Ranking 4 shapes of H₆⁵⁺

Shape I: Sites 1–6 are fixed in the xy plane at (0,0), (0,2), (2,0), (2,2), (3,1) and (5,1), with x in units of 0.45 and y in units of 0.45√3.
Shape II: Sites 1–6 are fixed in the xy plane at (0,0), (2,0), (3,1), (5,1), (6,0) and (7,1), with x in units of 0.45 and y in units of 0.45√3.
Shape III: Sites 1–6 are fixed in the xy plane at (0,3), (1,2), (3,0), (3,2), (4,1) and (6,1), with x in units of 0.45 and y in units of 0.45√3.
Shape IV: Sites 1–6 are fixed in the xy plane at (0,0), (1,1), (3,1), (5,1), (6,2) and (7,1), with x in units of 0.45 and y in units of 0.45√3.
Each site holds a proton. An electron in ℝ³ has H = −½Δ − Σ Zᵢ/rᵢ in atomic units, Zᵢ being the 6 charges and rᵢ its distances to them. How do I, II, III and IV rank by the ground energy E, and by E + U with the nuclear repulsion U?

Bounds are rounded outwards (lower ones down, upper ones up). Differences and the percentage come from the printed bounds.

First, each one's point group, its repulsion, and the upper bound from an atomic orbital exp(−Zᵢrᵢ) on the best site:
I (C₂v): U = 5/0.9 + 6/√2.43 + 2/1.8 + 2/√5.67 is in [11.3555, 11.3556]. Site 5 feels the potential 3/0.9 + 2/1.56 ≈ 4.62, and gives E ≤ −3.92.
II (Cs): U = 6/0.9 + 3/√2.43 + 2/1.8 + 2/√5.67 + 1/2.7 + 1/√10.53 is in [11.2207, 11.2208]. Site 4 feels the potential 3/0.9 + 1/1.56 + 1/2.38 ≈ 4.39, and gives E ≤ −3.76.
III (Cs): U = 5/0.9 + 5/√2.43 + 1/1.8 + 2/√5.67 + 1/2.7 + 1/√9.72 is in [10.8496, 10.8497]. Site 5 feels the potential 3/0.9 + 1/1.56 + 1/2.38 ≈ 4.39, and gives E ≤ −3.76.
IV (Cs): U = 6/0.9 + 2/√2.43 + 2/1.8 + 2/√5.67 + 1/2.7 + 1/√9.72 + 1/√10.53 is in [10.8999, 10.9000]. Site 4 feels the potential 3/0.9 + 1/1.8 + 1/2.38 ≈ 4.31, and gives E ≤ −3.70.

By Lieb's monotonicity theorem, E can't fall if none of the 15 distances shrinks.
E(II) ≤ E(IV): going from one to the other stretches R₁₅ from 2.7 to 3.12, R₂₄ from 1.56 to 1.8, R₂₅ from 1.8 to 2.38 and R₂₆ from 2.38 to 2.7.

Write E = −k²/2. Relative to −½Δ + k²/2, each k/rᵢ has the eigenvalue 1/n on the nth shell of Sturmians (hydrogen orbitals with exponent k) about its site. Raising these to 1/(N+1) past shell N can only strengthen the attraction, and dropping them only weaken it, so finite matrices enclose E (Birman–Schwinger). The table has these enclosures, and how many of the 6 pairs they order.
N | I | II | III | IV | by E | by E+U | time
2 | [−5.09, −3.58] | [−5.12, −3.43] | [−5.01, −3.36] | [−5.06, −3.27] | 0 | 0 | 0.1 s
4 | [−4.80, −4.67] | [−4.67, −4.40] | [−4.61, −4.39] | [−4.54, −4.22] | 2 | 2 | 0.1 s
6 | [−4.775, −4.749] | [−4.623, −4.571] | [−4.576, −4.534] | [−4.481, −4.415] | 5 | 5 | 0.3 s
8 | [−4.770, −4.759] | [−4.616, −4.597] | [−4.569, −4.554] | [−4.471, −4.449] | 6 | 6 | 0.8 s
10 | [−4.7681, −4.7624] | [−4.6127, −4.6044] | [−4.5668, −4.5594] | [−4.4680, −4.4582] | 6 | 6 | 3.6 s

With the best bounds above, the differences in E are II − I in [0.149, 0.164], III − II in [0.037, 0.054] and IV − III in [0.091, 0.109]. So I < II < III < IV. The widest enclosure is 3.3% of the least difference between I and IV, 0.2944. Despite a smaller U, III binds the electron better than IV. The differences in E + U are IV − III in [0.141, 0.159], I − IV in [0.145, 0.162] and II − I in [0.014, 0.029]. So III < IV < I < II. I beats II although its nuclei repel more.